Anticommuting sets for a compass model in a field on a tetrahedron

Each site has a spin ½ with Pauli matrices X, Y, Z, and a string is a product of these. Enclose the lowest eigenvalue E₀ of
  (a) H = −Y₁Y₂ − X₁X₃ − Z₁Z₄ − Z₂Z₃ − X₂X₄ − Y₃Y₄ − X₁ − X₂ − X₃ − X₄
  (b) H = −2X₁X₂ − 2Z₁Z₃ − 2Y₁Y₄ − 2Y₂Y₃ − 2Z₂Z₄ − 2X₃X₄ − X₁ − X₂ − X₃ − X₄ − Z₁ − Z₂ − Z₃ − Z₄

Bounds are rounded outwards (lower ones down, upper ones up). Percentages come from the rounded numbers as printed.

(a) Giving each term its own lowest eigenvalue, E₀ ≥ −10. These terms anticommute:
  Y₁Y₂ with X₁X₃, Z₁Z₄, Z₂Z₃, X₂X₄, X₁, X₂
  X₁X₃ with Z₁Z₄, Z₂Z₃, Y₃Y₄
  Z₁Z₄ with X₂X₄, Y₃Y₄, X₁, X₄
  Z₂Z₃ with X₂X₄, Y₃Y₄, X₂, X₃
  X₂X₄ with Y₃Y₄
  Y₃Y₄ with X₃, X₄
A sum Σ aP of mutually anticommuting strings squares to Σ a², so it is at least −√(Σ a²). Splitting the terms into such groups,
  −Y₁Y₂ − X₁X₃ − Z₂Z₃ ≥ −√(1 + 1 + 1) = −√3
  −X₂X₄ − Z₁Z₄ − Y₃Y₄ ≥ −√(1 + 1 + 1) = −√3
  −X₁ − X₂ − X₃ − X₄ ≥ −4 (term by term)
and E₀ ≥ −4 − 2√3 ≥ −7.4642.

Putting a = ⟨P⟩ gives Σ⟨P⟩² ≤ 1 on any such set. These inequalities can be added with weights, even where the sets overlap. The weighted sets
  1 × {Y₁Y₂, Z₂Z₃, X₂}
  1 × {Y₁Y₂, Z₂Z₃, X₂X₄}
  1 × {Y₁Y₂, Z₁Z₄, X₁}
  1 × {X₁X₃, Z₁Z₄, Y₃Y₄}
  1 × {Z₂Z₃, Y₃Y₄, X₃}
  1 × {Z₁Z₄, Y₃Y₄, X₄}
add up to 3⟨Y₁Y₂⟩² + ⟨X₁X₃⟩² + 3⟨Z₁Z₄⟩² + 3⟨Z₂Z₃⟩² + ⟨X₂X₄⟩² + 3⟨Y₃Y₄⟩² + ⟨X₁⟩² + ⟨X₂⟩² + ⟨X₃⟩² + ⟨X₄⟩² ≤ 6. By Cauchy–Schwarz, with each squared coupling divided by its coefficient in that sum,
  ⟨H⟩² ≤ 6·(1/3 + 1 + 1/3 + 1/3 + 1 + 1/3 + 1 + 1 + 1 + 1) = 44,
so E₀ ≥ −2√11 ≥ −6.6333.

For an upper bound, start from the state with X₁ = X₂ = X₃ = X₄ = 1. With c = cos θ and s = sin θ, U = exp(iθG/2) has U†PU = cP + i·sPG if P anticommutes with G. Apply U in turn for
  G = Z₃Y₄, c₁ = 24/25, s₁ = −7/25
  G = Z₁Y₂, c₂ = 24/25, s₂ = −7/25
  G = Y₁Z₄, c₃ = 40/41, s₃ = 9/41
  G = Y₂Z₃, c₄ = 40/41, s₄ = 9/41
Only products of the fixed strings have nonzero means in the starting state, so ⟨Y₁Y₂⟩ = −s₂ = 7/25, ⟨X₁X₃⟩ = ⟨X₂X₄⟩ = c₁c₂c₃c₄ = 36864/42025, ⟨Z₁Z₄⟩ = c₂s₃ = 216/1025, ⟨Z₂Z₃⟩ = c₂s₄ = 216/1025, ⟨Y₃Y₄⟩ = −s₁c₃c₄ − s₂s₃s₄ = 7/25, ⟨X₁⟩ = c₂c₃ = 192/205, ⟨X₂⟩ = c₂c₄ = 192/205, ⟨X₃⟩ = c₁c₄ = 192/205, ⟨X₄⟩ = c₁c₃ = 192/205. This gives ⟨H⟩ = −7/25 − 36864/42025 − 216/1025 − 216/1025 − 36864/42025 − 7/25 − 192/205 − 192/205 − 192/205 − 192/205 ≤ −6.4821.

Hence −6.6333 ≤ E₀ ≤ −6.4821, a gap of 2.3% of the trial energy's depth below the spectrum's mean (at 0). Numerically (uncertified) E₀ ≈ −6.4983, so the lower bound has 89% of the slack. In the numerical ground state the sets have Σ⟨P⟩² ≈ 1.00, 0.90, 1.00, 0.90, 1.00, 1.00. Equality in the bound would need, among other things, ⟨Y₁Y₂⟩ ≈ 0.30, ⟨Z₁Z₄⟩ ≈ 0.30 and ⟨Z₂Z₃⟩ ≈ 0.30, where that state has 0.25, 0.25 and 0.25.

(b) Term by term, E₀ ≥ −20. These terms anticommute:
  X₁X₂ with Z₁Z₃, Y₁Y₄, Y₂Y₃, Z₂Z₄, Z₁, Z₂
  Z₁Z₃ with Y₁Y₄, Y₂Y₃, X₃X₄, X₁, X₃
  Y₁Y₄ with Z₂Z₄, X₃X₄, X₁, X₄, Z₁, Z₄
  Y₂Y₃ with Z₂Z₄, X₃X₄, X₂, X₃, Z₂, Z₃
  Z₂Z₄ with X₃X₄, X₂, X₄
  X₃X₄ with Z₃, Z₄
  X₁ with Z₁
  X₂ with Z₂
  X₃ with Z₃
  X₄ with Z₄
Grouping the terms,
  −X₁ − Z₁ ≥ −√(1 + 1) = −√2
  −X₂ − Z₂ ≥ −√(1 + 1) = −√2
  −2X₁X₂ − 2Z₁Z₃ − 2Y₂Y₃ ≥ −√(4 + 4 + 4) = −2√3
  −X₃ − Z₃ ≥ −√(1 + 1) = −√2
  −X₄ − Z₄ ≥ −√(1 + 1) = −√2
  −2X₃X₄ − 2Z₂Z₄ − 2Y₁Y₄ ≥ −√(4 + 4 + 4) = −2√3
and E₀ ≥ −4√2 − 4√3 ≥ −12.5851.

The weighted sets
  1 × {Z₁Z₃, Y₂Y₃, X₃}
  1 × {Y₂Y₃, X₂, Z₂}
  1 × {Z₁Z₃, Y₂Y₃, X₃X₄}
  1 × {Y₂Y₃, X₃X₄, Z₃}
  2 × {X₁X₂, Y₁Y₄, Z₂Z₄}
  1 × {Y₁Y₄, X₁, Z₁}
  1 × {Y₁Y₄, X₄, Z₄}
add up to 2⟨X₁X₂⟩² + 2⟨Z₁Z₃⟩² + 4⟨Y₁Y₄⟩² + 4⟨Y₂Y₃⟩² + 2⟨Z₂Z₄⟩² + 2⟨X₃X₄⟩² + ⟨X₁⟩² + ⟨X₂⟩² + ⟨X₃⟩² + ⟨X₄⟩² + ⟨Z₁⟩² + ⟨Z₂⟩² + ⟨Z₃⟩² + ⟨Z₄⟩² ≤ 8. By Cauchy–Schwarz,
  ⟨H⟩² ≤ 8·(4/2 + 4/2 + 4/4 + 4/4 + 4/2 + 4/2 + 1 + 1 + 1 + 1 + 1 + 1 + 1 + 1) = 144,
so E₀ ≥ −12.

For an upper bound, take these blocks side by side (unnormalized, with Z = 1 on ↑):
  5|↑⟩ + 2|↓⟩ on site 1, with ⟨X₁⟩ = 20/29, ⟨Y₁⟩ = 0, ⟨Z₁⟩ = 21/29
  7|↑↑↑⟩ + 2|↑↑↓⟩ + 3|↑↓↑⟩ + 2|↑↓↓⟩ + 3|↓↑↑⟩ + 2|↓↑↓⟩ + |↓↓↓⟩ on sites 2, 3 and 4, with ⟨X₂⟩ = ⟨X₃⟩ = ⟨Z₄⟩ = 27/40, ⟨Z₂⟩ = ⟨Z₃⟩ = ⟨X₄⟩ = 13/20, ⟨Y₄⟩ = 0, ⟨Y₂Y₃⟩ = 11/40, ⟨Z₂Z₄⟩ = ⟨X₃X₄⟩ = 23/40
A term's mean is the product of its parts' means in the blocks. This gives ⟨H⟩ = −2·(20/29)·(27/40) − 2·(21/29)·(13/20) − 2·(11/40) − 2·(23/40) − 2·(23/40) − 20/29 − 27/40 − 27/40 − 13/20 − 21/29 − 13/20 − 13/20 − 27/40 ≤ −10.1112.

Hence −12 ≤ E₀ ≤ −10.1112, a gap of 19% of the trial energy's depth below the spectrum's mean (at 0). Numerically E₀ ≈ −10.6218, so the lower bound has 73% of the slack. In the ground state the sets have Σ⟨P⟩² ≈ 0.79, 0.90, 0.68, 0.79, 0.68, 0.90, 0.90. Equality in the bound would need, among other things, ⟨X₁X₂⟩ ≈ 0.67, ⟨Z₁Z₃⟩ ≈ 0.67 and ⟨Z₂Z₄⟩ ≈ 0.67, where that state has 0.55, 0.55 and 0.55.